Cutting a C₂₂H₁₄ hydrocarbon with five hexagons into fragments: lower bounds in the Hubbard model

The molecule is C₂₂H₁₄, with the SMILES c1ccc(-c2cc3ccc4cccc5ccc(c2)c3c45)cc1. Its 22 carbons, numbered in that order, have one π orbital each, and the 26 bonds are 1–2–…–18, 19–20, 21–22, 1–22, 4–21, 5–18, 7–19, 10–20, 14–20 and 17–19. The Hamiltonian is H = −t Σ hᵢⱼ + U Σ nᵢ↑nᵢ↓, where hᵢⱼ = Σσ (c†ᵢσ cⱼσ + h.c.) hops along a bond. Here t = 1 and U = 3, so energies are in units of t.

We bound E₀, the lowest energy of this finite lattice model with 22 π electrons, using interacting pieces of at most six atoms.

Bounds are rounded outwards (lower ones down, upper ones up), unless marked “about”. Gaps and percentages come from the printed numbers.

From above, the best determinant found, which breaks spin symmetry with |n↑ − n↓| up to 0.62, gives −15.119 and a matrix-product state of bond dimension 300 gives E₀ ≤ −17.565, with a hopping energy of −27.6. For a lower bound, put xᵢ = nᵢ − 1 and qᵢ = xᵢ²/2. Since Σxᵢ = 0, the on-site terms equal 3Σqᵢ. If H is cut into pieces, E₀ is at least the sum of their lowest eigenvalues, each taken over all electron numbers N and spins S (Anderson's bound).

Start with the bonds. Each term is shared equally among those of the 26 pieces that contain it. Like pieces share a row.

piece | how many | N, S | energy ≥
−h₁₂ + (3/2)(q₁ + q₂) | 8 | 2, 0 | −1.3861
−h₃₄ + (3/2)q₃ + q₄ | 12 | 2, 0 | −1.4704
−h₄₅ + q₄ + q₅ | 6 | 2, 0 | −1.5616

So E₀ ≥ −8×1.3861 − 12×1.4704 − 6×1.5616 = −38.1032. The pieces' ground states disagree: ⟨q₄⟩ is 0.175 in {3, 4} but 0.189 in {4, 5} (the symmetry-averaged trial state has 0.161). Moving a little of a term to the piece where it contributes the higher energy raises the sum.

The next table tunes the shares, then adds a free-electron piece that spans the whole graph (its minimum is −Σ|one-electron levels|), and then lets overlapping pieces trade terms Sᵢ·Sⱼ, xᵢxⱼ and longer hops that cancel in the sum. A linking piece is a bond that those rings miss, with its neighbours if that makes at most six.

pieces | how many | atoms in each | equal | tuned | free piece | trades | gap/hopping energy | seconds
bonds | 26 | 2 | −38.11 | −38.06 | −27.06 | −27.06 | 34% | 2.7
stars (an atom and its neighbours) | 22 | 3–4 | −23.13 | −20.69 | −20.69 | −20.54 | 11% | 6.5
connected triples | 38 | 3 | −25.57 | −23.80 | −22.50 | −22.45 | 18% | 9.0
hexagons with linking pieces | 6 | 6 | −21.40 | −20.89 | −20.42 | −20.20 | 9.5% | 19
connected sets of four | 64 | 4 | −25.53 | −20.35 | −20.35 | −19.60 | 7.4% | 41
bonds with all their neighbours | 26 | 4–6 | −22.86 | −19.94 | −19.94 | −18.96 | 5.1% | 57

For the bonds with all their neighbours, the three steps remove 55%, 0% and 19% of the equal shares' gap. The connected sets of four end above the hexagons with linking pieces, although the latter have up to six atoms. Without the free piece, the tuned bonds do worse than simply dropping U, which gives about −30.89.

Here is a whole certificate on the bonds with all their neighbours, with the shares from the column “tuned” rounded. Three pieces are left with no terms. Copies are images under the symmetries of H. A piece's slack is its mean in the symmetry-averaged trial state less its bound.

piece | copies | N, S | energy ≥ | slack
−0.3h₁₂ − 0.4h₂₃ − 0.1h₃₄ + 0.35q₁ + 1.25q₂ + 0.9q₃ − 0.1q₄ | 2 | 4, 0 | −0.652 | 0.064
−0.55h₁₂ − 0.15h₁,₂₂ − 0.45h₂₃ + 1.15q₁ + 1.85q₂ + 0.6q₃ − 0.15q₂₂ | 2 | 4, 0 | −0.939 | 0.091
−0.15h₂₃ − 0.5h₃₄ − 0.25h₄₅ − 0.4h₄,₂₁ + 0.05q₂ + 1.2q₃ + 1.65q₄ − 0.05q₅ + 0.3q₂₁ | 2 | 4, 0 or 6, 0 | −0.968 | 0.107
−0.25h₄₅ − 0.55h₅₆ − 0.45h₅,₁₈ − 0.15h₆₇ − 0.05q₄ + 1.55q₅ + 1.5q₆ + 0.4q₁₈ | 2 | 4, 0 or 6, 0 | −1.056 | 0.129
−0.05h₆₇ + 0.1(q₆ + q₇) | 2 | 2, 0 | −0.062 | 0.039
−0.65h₆₇ − 0.9h₇₈ − 0.45h₇,₁₉ − 0.5h₈₉ + 0.8q₆ + 2.3q₇ + 2.55q₈ + 0.45q₉ − 0.1q₁₉ | 2 | 5, 1/2 | −1.943 | 0.235
−0.15h₆₇ − 0.1(h₇₈ + h₁₇,₁₉ + h₁₉,₂₀) − 0.2h₇,₁₉ + 0.2q₆ + 0.6q₇ + 0.7q₁₉ | 2 | tie, 5 to 7 electrons | −0.460 | 0.069
−0.25(h₇,₁₉ + h₁₀,₂₀ + h₁₄,₂₀ + h₁₇,₁₉) − 0.6h₁₉,₂₀ + 1.7q₁₉ + 1.8q₂₀ | 1 | tie, 4 to 8 electrons | −1.147 | 0.191
−0.5h₈₉ − 0.9h₉,₁₀ − 0.6h₁₀,₁₁ − 0.45h₁₀,₂₀ + 0.45q₈ + 2.55q₉ + 2.45q₁₀ + 0.6q₁₁ − 0.1q₂₀ | 2 | 5, 1/2 | −1.885 | 0.229
−0.05h₁₀,₁₁ + 0.1(q₁₀ + q₁₁) | 2 | 2, 0 | −0.062 | 0.039
−0.1(h₉,₁₀ + h₁₄,₂₀ + h₁₉,₂₀) − 0.15h₁₀,₁₁ − 0.2h₁₀,₂₀ + 0.65q₁₀ + 0.15q₁₁ + 0.05q₁₉ + 0.7q₂₀ | 2 | 6, 0 | −0.452 | 0.070
−0.2h₁₀,₁₁ − 0.6h₁₁,₁₂ − 0.4h₁₂,₁₃ − 0.2q₁₀ + 1.55q₁₁ + 1.5q₁₂ + 0.6q₁₃ | 2 | 4, 0 | −1.003 | 0.106

So E₀ ≥ −2×0.652 − 2×0.939 − 2×0.968 − 2×1.056 − 2×0.062 − 2×1.943 − 2×0.460 − 1.147 − 2×1.885 − 2×0.062 − 2×0.452 − 2×1.003 = −20.111. The slacks of all copies add up to 2.547, which is this certificate's gap up to rounding, and 18% of that lies in the piece on {6, 7, 8, 9, 19} and its image. The best entry in the table of all the cuts gives −18.96 ≤ E₀ ≤ −17.565.